Temple's bound with a proved gap for a wheel with 8 spokes in the Hubbard model

The nine sites have one orbital each, and the 16 bonds are 1–2–…–9, 1–8, 1–9, 2–9, 3–9, 4–9, 5–9, 6–9 and 7–9. The Hamiltonian is H = −t Σ hᵢⱼ + U Σ nᵢ↑nᵢ↓, where hᵢⱼ = Σσ (c†ᵢσ cⱼσ + h.c.) hops along a bond. Here t = 1 and U = 2, so energies are in units of t.

With six electrons and total spin 0, this finite lattice model has 2,520 multiplets, with energies E₀ ≤ E₁ ≤ …. We bound E₀ from both sides, using only products of the Hamiltonian with vectors.

Bounds are rounded outwards: lower ones (including Temple's ρ) down, and upper ones (the mean energies) up. Differences and percentages come from the printed numbers.

Temple's inequality says that a state with mean energy m and variance σ² gives E₀ ≥ m − σ²/(ρ − m), provided that m < ρ ≤ E₁. It follows from ⟨(H − E₀)(H − ρ)⟩ ≥ 0. A Ritz value for E₁ is an upper bound, so it can't serve as ρ. But the repulsion is positive, so no level Eⱼ falls as U grows, and at U = 0 all are known. The one-electron levels are −4, −1.4142 (twice), 0 (twice), 1.4142 (twice) and 2 (twice). Listing their occupations from the lowest up, the free singlets begin:

level | occupations | energy
E₀ | 222 | −13.6568
E₁–E₄ | 2211, 22101, 2121, … | −12.2426
E₅–E₁₈ | 221001, 2210001, 212001, … | −10.8284

The free E₁ gives ρ = −12.243, but at U = 2 the best trial state has m = −11.9879124, which is above it. So start from E₅ ≥ −10.829 and raise U in steps, with the start and the steps planned from the numerical low spectrum up to the final U. Eⱼ ≥ x means that at most j levels lie below x, so finding i of them in a window under x leaves at most j − i below the window, there and at all larger U. Residuals verify each value to 10⁻⁴ (0.02 s in all, without the planning).

U | known | eigenvalues found below that | conclusion
1.4 | E₅ ≥ −10.829 | −10.8697, −10.8697, −10.9051, −10.9051 | E₁ ≥ −10.906

So ρ = −10.906 is valid at U = 2. The trial states are Lanczos vectors grown from the free ground singlet, which has Σ⟨nᵢ↑nᵢ↓⟩ = 9×0.1111 = 0.9999, and so m ≈ −13.6568 + 2×0.9999. The tridiagonal matrix begins with −11.66, −4.29, −1.22, 0.32, 1.03 on its diagonal and 1.47, 3.22, 4.37, 5.81 beside it. Lehmann's bound is Temple's for the vector of the same Krylov space that makes it highest. Widths are shares of the 0.332 that m gains in all.

Lanczos steps | m ≥ E₀ | σ² | ρ − m | Temple | width | Lehmann | width
0 | −11.656 | 2.15 | 0.750 | −14.53 | 866% | −14.53 | 866%
1 | −11.938 | 0.368 | 1.032 | −12.30 | 109% | −12.25 | 94%
2 | −11.977 | 0.0773 | 1.071 | −12.050 | 22% | −12.034 | 17%
3 | −11.9844 | 0.0245 | 1.0784 | −12.008 | 7.1% | −12.000 | 4.7%
4 | −11.9870 | 0.00882 | 1.0810 | −11.9952 | 2.5% | −11.9921 | 1.5%
6 | −11.98788 | 0.000337 | 1.08188 | −11.98820 | 0.096% | −11.98814 | 0.078%
8 | −11.9879124 | 0.0000095 | 1.0819124 | −11.987922 | 0.0029% | −11.987920 | 0.0023%

Taking E₀ ≈ −11.9879124, after one step the upper bound is off by 0.050 and Temple's by 0.31. The inequality allows the admixed states to sit at ρ, 1.08 above E₀, while their typical excitation energy σ²/(m − E₀) is 0.368/0.050 ≈ 7.4. The numerical E₁ ≈ −10.463 in place of ρ would narrow Temple's last bracket by a factor of 1.41. Temple's last bound is −11.987922, and Lehmann's best gives −11.987920 ≤ E₀ ≤ −11.9879124. This singlet is nondegenerate, with the next at least 1.0819124 higher.